Effective mass along ∇y from the ground state's density, in a rectangular lattice with plane group pg

In the infinite continuum, H = −∇² + (∇²√ρ)/√ρ has ground state √ρ, where

ρ = 1 − 0.5 C₁ − 0.6 C₂ − 0.15 C₃
C₁ = cos x
C₂ = sin x cos y
C₃ = sin 2y

The coordinates are the phases of the reciprocal basis vectors, in which ∇² = ∂x² + 2∂y². For small k along ∇y the lowest band is φ|k|². Bound φ = m/m*, which is also a mean-field condensate's superfluid fraction at this density.

Bounds are rounded outwards (lower ones down, upper ones up). Percentages come from the printed numbers.

For periodic u, the state √ρ exp(iκ(y + u)) has energy κ²J, where J = ⟨ρ|∇(y + u)|²⟩ is a mean over the cell. The best u is exact to order κ², so φ = min J/2. Subdividing the cell proves 0.14 ≤ ρ ≤ 1.86, so φ ≥ 0.14. By Cauchy–Schwarz, any conserved current also gives a lower bound. A uniform one gives φ ≥ 1/⟨1/ρ⟩ ≥ 0.70, and straight streamlines (Leggett) the mean of each line's harmonic mean, φ ≥ 0.87. At fixed y, ρ averages to 1 − 0.15 sin 2y, so the best u(y) gives the harmonic mean of that, φ ≤ 0.989.

Any u has a residual r = ∇·ρ∇(y + u), and correcting it would lower J by exactly ⟨r (−∇·ρ∇)⁻¹ r⟩. Replacing ρ there by its extremes puts the minimum between J − R/0.14 and J − R/1.86, where R = ⟨r (−∇²)⁻¹ r⟩. These nine waves are needed, with −∇²f = tf:

wave | t | mean square
f₁ = sin x sin y | 3 | 1/4
f₂ = cos 2y | 8 | 1/2
f₃ = sin x cos y | 3 | 1/4
f₄ = sin 2x sin y | 6 | 1/4
f₅ = sin 2y | 8 | 1/2
f₆ = cos x cos 2y | 9 | 1/4
f₇ = cos 2x sin 2y | 12 | 1/4
f₈ = sin x cos 3y | 19 | 1/4
f₉ = sin 4y | 32 | 1/2

∇y·∇C₁ = 0, ∇y·∇C₂ = −2 f₁ and ∇y·∇C₃ = 4 f₂. So u = 0 has r = 1.2 f₁ − 0.6 f₂ and R = 1.2²×(1/4)/3 + 0.6²×(1/2)/8 ≈ 0.1425, giving 0.491 ≤ φ ≤ 0.962, which gains nothing from below. Next vary u in f₁ and f₂.

−∇·(C₁∇f₁) = 2 f₄
−∇·(C₂∇f₁) = f₅ − (3/2) f₇
−∇·(C₃∇f₁) = −(1/2) f₃ − (7/2) f₈
−∇·(C₁∇f₂) = 8 f₆
−∇·(C₂∇f₂) = 2 f₃ + 6 f₈
−∇·(C₃∇f₂) = 8 f₉

With coefficients c₁ and c₂, J = 2 − 0.6 c₁ + 0.6 c₂ + 0.75 c₁² + 4 c₂². Near its minimum, u = 0.4 f₁ − 0.07 f₂ has J ≈ 1.8576 and
r = −0.04 f₂ − 0.114 f₃ + 0.4 f₄ + 0.24 f₅ − 0.28 f₆ − 0.36 f₇ − 0.462 f₈ − 0.084 f₉.
Then R ≈ 0.0192 (its largest parts being 35% from f₄, 19% from f₅ and 15% from f₈), so 0.860 ≤ φ ≤ 0.924. The best u has the symmetry of ∇y·∇ρ, and all such waves up to a cutoff give:

symmetrized waves in u | J/2 ≤ | φ ≥ | φ ≤ | width/(1 − φ) | time
8 with t ≤ 8 | 0.923 | 0.881 | 0.920 | 45% | 0.5 ms
20 with t ≤ 18 | 0.919 | 0.899 | 0.917 | 21% | 0.5 ms
46 with t ≤ 41 | 0.9144 | 0.9130 | 0.9143 | 1.5% | 0.7 ms
103 with t ≤ 96 | 0.913999 | 0.913912 | 0.913993 | 0.094% | 1 ms
230 with t ≤ 204 | 0.9139734 | 0.9139717 | 0.9139733 | 0.0019% | 2 ms

So 1.0941238 ≤ m*/m ≤ 1.0941258. Second order in ρ − 1 gives 1 − 0.1425/2, which is provably too high, by about 17% of 1 − φ. Along ∇x, φ lies in [0.8197, 0.8198], so that direction is heavier.

Changing the modulation gives:

ρ | second order | certified φ
1 − 0.25 C₁ − 0.3 C₂ − 0.075 C₃ | 0.9822 | [0.9815, 0.9816]
1 − 0.6 C₂ − 0.15 C₃ | 0.9288 | [0.9222, 0.9223]
1 − 0.5 C₁ − 0.15 C₃ | 0.9888 | [0.9870, 0.9871]
1 − 0.5 C₁ − 0.6 C₂ | 0.9400 | [0.9313, 0.9314]